Bazley's bounds for two electrons on a 4-sphere, with screened Coulomb repulsion

Two electrons on the surface of a 4-sphere in ℝ⁵ have H = −½(∇₁² + ∇₂²) + V, with V = 3/(r + r³) along the chord r, for unit radius. E is the lowest level of symmetry ³D°, whose states are functions of r times (x₁y₂ − x₂y₁)(z₁ + z₂) + (x₁z₂ − x₂z₁)(y₁ + y₂).

Bounds are rounded outwards (lower ones down, upper ones up). Gaps come from the printed numbers.

Write the state as f(r) times the free state with orbital momenta 1 and 2. On f, H = 7 + K + V, and means ⟨…⟩ have the weight r⁵(4 − r²)³ on [0, 2]. Here Krᵏ = ¼k(k + 12) rᵏ − k(k + 4) rᵏ⁻², so Kr² = −12 + 7r² and Kr⁴ = −32r² + 16r⁴. ⟨Krᵏ⟩ = 0 and ⟨r⟩ = 1280/1001 give ⟨r²⟩ = 12/7, ⟨r³⟩ = 1024/429, ⟨r⁴⟩ = 24/7, ⟨r⁵⟩ = 12288/2431, ⟨r⁶⟩ = 160/21, ⟨r⁷⟩ = 49152/4199, ⟨r⁸⟩ = 128/7, ⟨r⁹⟩ = 65536/2261 and ⟨r¹¹⟩ = 3932160/52003.

K has eigenfunctions f₀ = 1, f₁ = 1 − (7/12)r² and f₂ = 1 − (4/3)r² + (3/8)r⁴, at 0, 7 and 16, and ⟨f₁²⟩ = ⟨1 − (7/6)r² + (49/144)r⁴⟩ = 1 − 2 + 7/6 = 1/6 and ⟨f₂²⟩ = ⟨1 − (8/3)r² + (91/36)r⁴ − r⁶ + (9/64)r⁸⟩ = 1 − 32/7 + 26/3 − 160/21 + 18/7 = 1/21. If P projects on the first n, Schwarz's inequality gives Bazley's V ≥ P(PV⁻¹P)⁻¹P. K plus this smaller operator is an n × n matrix with all other levels untouched, so its levels are lower bounds. V⁻¹ = (r + r³)/3 needs
⟨f₀|r + r³|f₀⟩ = ⟨r + r³⟩ = 1280/1001 + 1024/429 = 11008/3003
⟨f₀|r + r³|f₁⟩ = ⟨r + (5/12)r³ − (7/12)r⁵⟩ = 1280/1001 + 1280/1287 − 7168/2431 = −103424/153153
⟨f₁|r + r³|f₁⟩ = ⟨r − (1/6)r³ − (119/144)r⁵ + (49/144)r⁷⟩ = 1280/1001 − 512/1287 − 1792/429 + 50176/12597 = 1998848/2909907
⟨f₀|r + r³|f₂⟩ = ⟨r − (1/3)r³ − (23/24)r⁵ + (3/8)r⁷⟩ = 1280/1001 − 1024/1287 − 11776/2431 + 18432/4199 = 6400/223839
⟨f₁|r + r³|f₂⟩ = ⟨r − (11/12)r³ − (55/72)r⁵ + (269/288)r⁷ − (7/32)r⁹⟩ = 1280/1001 − 256/117 − 2560/663 + 137728/12597 − 2048/323 = −517120/2909907
⟨f₂|r + r³|f₂⟩ = ⟨r − (5/3)r³ − (5/36)r⁵ + (55/36)r⁷ − (55/64)r⁹ + (9/64)r¹¹⟩ = 1253120/6084351.
Normalized, V⁻¹ ≈ [[1.222, −0.5514, 0.04367], [−0.5514, 1.374, −0.6649], [0.04367, −0.6649, 1.442]], which is inverted before rounding.
n = 1 gives the level 3/(11008/3003) ≈ 0.818 < 7, so E − 7 ≥ 0.818.
For n = 2, inverting and adding K gives [[0.9994, 0.4011], [0.4011, 7.8889]], with lowest eigenvalue 4.44415 − √(3.44475² + 0.4011²) ≈ 0.976 < 16, so E − 7 ≥ 0.976.
For n = 3, inverting and adding K gives [[1.046, 0.521, 0.208], [0.521, 8.196, 0.536], [0.208, 0.536, 16.934]], with lowest eigenvalue 1.006 < 27, so E − 7 ≥ 1.006.

Rayleigh–Ritz in the same functions gives upper bounds. Here are the bounds on E − 7, with gaps relative to V's shift of this level, about 1.02.
n | lower | upper | gap
1 | 0.818 | 1.069 | 25%
2 | 0.976 | 1.023 | 4.6%
4 | 1.0136 | 1.0175 | 0.38%
8 | 1.01702 | 1.01722 | 0.020%
16 | 1.0172008 | 1.0172097 | 0.00087%
32 | 1.01720906 | 1.01720942 | 3.5×10⁻⁵%
Even functions miss the cusp f′(0)/f(0) = 3/5. Inner projections and Rayleigh–Ritz on 6 powers of r, odd ones included (20 ms), give 1.017209322 ≤ E − 7 ≤ 1.017209409. Altogether 8.017209322 ≤ E ≤ 8.017209409.